Bounds along a uniform stretch of BeLiH⁶⁺ (line)

Two electrons move in the continuum around fixed nuclei: Be, H and Li lie on a line in that order, with spacing R. In atomic units Ĥ = h₁ + h₂ + 1/r₁₂ + 13/R, with h = −∇²/2 − 4/r_Be − 1/r_H − 3/r_Li, and the last term of Ĥ is the Coulomb energy among the centres. The point group is C∞v, of whose rotations about the z axis only multiples of 45° are used to sort the states. Enclose the lowest singlet and triplet at R = 0.6, 1 and 1.5, and the two-electron levels between those sizes.

Bounds are rounded outwards (lower ones down, upper ones up), with a²L rounded down and the tangents' coefficients up. Gaps come from the printed numbers.

Certified lower bounds on the lowest few levels of h are:

R | 1σ | 2σ | 3σ | 1π
0.6 | −12.379 | −9.427 | −5.024 | −5.430
1 | −10.538 | −7.640 | −5.344 | −4.373
1.5 | −9.678 | −6.531 | −4.628 | −3.639

The electrons' repulsion is positive, so filling those levels gives a lower bound, called bare. Bazley's bound restores part of the repulsion, by the Cauchy–Schwarz inequality 1/r₁₂ ≥ (Q r₁₂ Q)⁻¹ on a set Q of orbital pairs. Correlated Gaussians give the upper bound. If that lies below Bazley's bound ρ on the next level of the same symmetry (or a later one, if several are treated together), their residual, weighted by the inverse kinetic energy, gives a third lower bound (Temple and Lehmann). The lowest singlet has no node and so is totally symmetric, while for other spins the lower bounds are taken over every symmetry and Gaussians are tried in the likeliest. The leading configurations' weights are uncertified. These first tables omit the Coulomb energy among the centres, and give in brackets the gap to the upper bound as a share of the trial function's mean electron repulsion W.

R | lowest singlet found | W | bare | Bazley | ρ | best enclosure
0.6 | ¹Σ⁺ (1σ)² 94%, 1σ 2σ 4% | 1.903 | −24.758 | −22.778 (8.1%) | −20.501 | [−22.624019, −22.623898] (0.0064%)
1 | ¹Σ⁺ (1σ)² 97% | 2.121 | −21.076 | −18.970 (9.8%) | −17.604 | [−18.7626111, −18.7625422] (0.0032%)
1.5 | ¹Σ⁺ (1σ)² 98% | 2.181 | −19.356 | −17.236 (10%) | −15.867 | [−17.0079247, −17.0078542] (0.0032%)

R | lowest triplet found | W | bare | Bazley | ρ | best enclosure
0.6 | ³Σ⁺ 1σ 2σ over 99% | 0.931 | −21.806 | −20.867 (1.3%) | −16.383 | [−20.8552257, −20.8551637] (0.0067%)
1 | ³Σ⁺ 1σ 2σ over 99% | 0.546 | −18.178 | −17.626 (2.2%) | −15.003 | [−17.6142090, −17.6141656] (0.0079%)
1.5 | ³Σ⁺ 1σ 2σ over 99% | 0.342 | −16.209 | −15.867 (2.2%) | −13.61 | [−15.8595367, −15.8595172] (0.0057%)

R | triplet − singlet with Bazley's bounds | with the best
0.6 | [1.756898, 1.9228363] | [1.7686723, 1.7688553]
1 | [1.1365422, 1.3558344] | [1.1483332, 1.1484455]
1.5 | [1.1408542, 1.3764828] | [1.1483175, 1.1484075]

Scaling lengths by R turns R²Ĥ into a kinetic energy plus R times a fixed potential, so for the total energy R²E is concave. At each size a, adding the centres' unrounded energy gives totals L ≤ E ≤ U. Chords of a²L bound R²E from below, and the trial function, of kinetic energy T, gives the tangent a²T + a(U − T)R from above. U is raised by 0.0001, which covers the rounding of T for R ≥ a/2.

a | singlet [L, U] | T | a²L | tangent | halfway to the next size
0.6 | [−0.9574, −0.9571] | 12.7644 | −0.3447 | 4.5952 − 8.2329R | E(0.8) ∈ [−4.8, −3.1]
1 | [−5.7627, −5.7624] | 13.3156 | −5.7627 | 13.3156 − 19.0780R | E(1.25) ∈ [−7.9, −6.7]
1.5 | [−8.3413, −8.3410] | 13.5924 | −18.7680 | 30.5829 − 32.9001R | —

a | triplet [L, U] | T | a²L | tangent | halfway to the next size
0.6 | [0.8114, 0.8117] | 13.7674 | 0.2921 | 4.9563 − 7.7734R | E(0.8) ∈ [−3.4, −1.9]
1 | [−4.6143, −4.6140] | 12.3203 | −4.6143 | 12.3203 − 16.9343R | E(1.25) ∈ [−6.66, −5.66]
1.5 | [−7.1929, −7.1927] | 12.4141 | −16.1841 | 27.9318 − 29.4102R | —